A ground-state bootstrap for a spin-½ chain with XZ, YY and X terms

Each site n ∈ ℤ has a spin ½, with Pauli matrices Xₙ, Yₙ, Zₙ, and

H = Σₙ [−XₙZₙ₊₁ − 0.5 YₙYₙ₊₁ + 0.5 Xₙ].

Without a trial state, bound ⟨ZₙZₙ₊₁⟩ and the energy per site, e, in every translation-invariant ground state.

Bounds are rounded outwards (lower ones down, upper ones up). Widths and percentages come from the printed bounds.

A ground state is stationary and no local operator A can lower its energy, so ⟨[H, A]⟩ = 0 and ⟨A†[H, A]⟩ ≥ 0. Here

[H, Xₙ] = 2i(−Xₙ₋₁Yₙ + 0.5Yₙ₋₁Zₙ + 0.5ZₙYₙ₊₁),
[H, Yₙ] = 2i(0.5Zₙ + Xₙ₋₁Xₙ − ZₙZₙ₊₁),
[H, Zₙ] = 2i(−0.5Yₙ − 0.5Yₙ₋₁Xₙ − 0.5XₙYₙ₊₁ + YₙZₙ₊₁).

A semidefinite program over locally translation-invariant density matrices on three spins gives only ⟨ZₙZₙ₊₁⟩ ≥ −1. Each line adds one equation, or the real part of one inequality, rescaled and with its strings translated to the origin. It was picked for its gain and brevity, from up to 12 violated ones tried at that step. Its value at the previous optimum and the program's new bound follow.
- A = Y₁: ⟨Z₁ + 2X₁X₂ − 2Z₁Z₂⟩ = 0 (was 2.00), and now ⟨ZₙZₙ₊₁⟩ ≥ −0.715.
- A = X₂ − Z₂ − iY₁X₂: ⟨X₁ − 2X₁X₂ − 3X₁Z₂ − 3Y₁Y₂ − 2Z₁Z₂ + Y₁Y₃⟩ ≤ −1 (was 4.34), and now ⟨ZₙZₙ₊₁⟩ ≥ −0.420.
- A = X₁ + 2iY₁X₂ + 2Z₁X₂: ⟨4X₁ + Z₁ − 3X₁Z₂ − 9Y₁Y₂ − Z₁X₂ + 4X₁X₃ + 2X₁X₂X₃ − 4X₁Y₂Y₃ − Y₁Z₂Y₃⟩ ≤ −4 (was −0.77), and now ⟨ZₙZₙ₊₁⟩ ≥ −0.375.
- A = Y₁X₂: ⟨Z₁ + Z₁X₂ + 2X₁X₂X₃ + Y₁Z₂Y₃⟩ = 0 (was 0.92), and now ⟨ZₙZₙ₊₁⟩ ≥ −0.352.

Starting afresh from ⟨ZₙZₙ₊₁⟩ ≤ 1:
- A = 2Y₂ − iX₁X₂ + iZ₁Z₂: ⟨3X₁ − 2Z₁ − 12X₁Z₂ + 2Y₁Y₂ − 2Z₁X₂ − 2Y₁Y₃ + 4Z₁Z₃⟩ ≤ −4 (was 4.00), and now ⟨ZₙZₙ₊₁⟩ ≤ 0.749.
- A = Y₁X₂ − 2iZ₁X₂: ⟨5X₁ − 2X₁Z₂ − 10Y₁Y₂ − 4X₁Y₂Y₃⟩ ≤ −4 (was 0.23), and now ⟨ZₙZₙ₊₁⟩ ≤ 0.699.
- A = Y₁: ⟨Z₁ + 2X₁X₂ − 2Z₁Z₂⟩ = 0 (was −1.33), and now ⟨ZₙZₙ₊₁⟩ ≤ 0.540.
- A = X₁ + X₂ + iY₁X₂: ⟨X₁ + Z₁ + 2X₁X₂ − 4X₁Z₂ − 6Y₁Y₂ + 4Z₁Z₂ + 4X₁X₃⟩ ≤ 0 (was 4.90), and now ⟨ZₙZₙ₊₁⟩ ≤ 0.479.

Starting afresh from e ≤ 1.059:
- A = Z₁ + 2X₂ + 2iX₁Y₂: ⟨5X₁ − 38X₁Z₂ − 26Y₁Y₂ + 16Z₁X₂ + 4Y₁Y₃⟩ ≤ −20 (was 51.05), and now e ≤ −0.158.
- A = Z₂ + 2iY₁X₂ + 2Z₁X₂: ⟨11X₁ − 10X₁Z₂ − 20Y₁Y₂ − 2Z₁Z₂ + 4Y₁Y₃ − 8X₁Y₂Y₃ − 2Y₁X₂Y₃ + 4Z₁Z₂Z₃⟩ ≤ −12 (was 0.99), and now e ≤ −0.259.
- A = 2Y₁ − iZ₁ + 2iZ₁Z₂: ⟨21X₁ − 16Z₁ − 38X₁Z₂ − 10Y₁Y₂ + 4Y₁Y₂Z₃⟩ ≤ −20 (was −4.82), and now e ≤ −0.423.

The state may be averaged over complex conjugation and over the Pauli strings that commute with H, which settles many equations. With the remaining ones that fit the window (for single strings A within it), and the inequalities of all A on k adjacent spins, the bounds are as follows. Widths are those of e, relative to the estimate |e| ≈ 1.12181 from the trial state below.

spins | k | equations | ⟨ZₙZₙ₊₁⟩ | e | width / |e| | time
3 | 2 | 5 | −0.131 to 0.193 | −1.147 to −0.694 | 40% | 0.07 s
4 | 3 | 22 | 0.029 to 0.076 | −1.147 to −1.107 | 3.6% | 0.4 s
5 | 3 | 92 | 0.055 to 0.076 | −1.12412 to −1.1153 | 0.79% | 1 s
6 | 3 | 376 | 0.056 to 0.068 | −1.12412 to −1.1168 | 0.65% | 25 s

A matrix-product state of bond dimension 16 has ⟨ZₙZₙ₊₁⟩ = 0.0643 and proves e ≤ −1.12181. On five spins:

conditions | ⟨ZₙZₙ₊₁⟩
equations only | −0.461 to 0.725
equations, k = 1 | −0.308 to 0.485
equations, k = 2 | −0.059 to 0.108
equations, k = 3 | 0.055 to 0.076
e ≤ −1.12181 only | −0.003 to 0.128
equations, k = 3, e ≤ −1.12181 | 0.056 to 0.076

The interval from commutators, of width 0.021, is 6.2 times narrower than the one from the trial energy, of width 0.131. On five spins positivity alone gives e ≥ −1.12458, and commutators raise that to −1.12412, closing about 17% of its gap to −1.12181. Without a trial state, the best bounds are 0.056 ≤ ⟨ZₙZₙ₊₁⟩ ≤ 0.068 and −1.12412 ≤ e ≤ −1.1168. They come from the first table's row for six spins. The programs' certificates are not printed.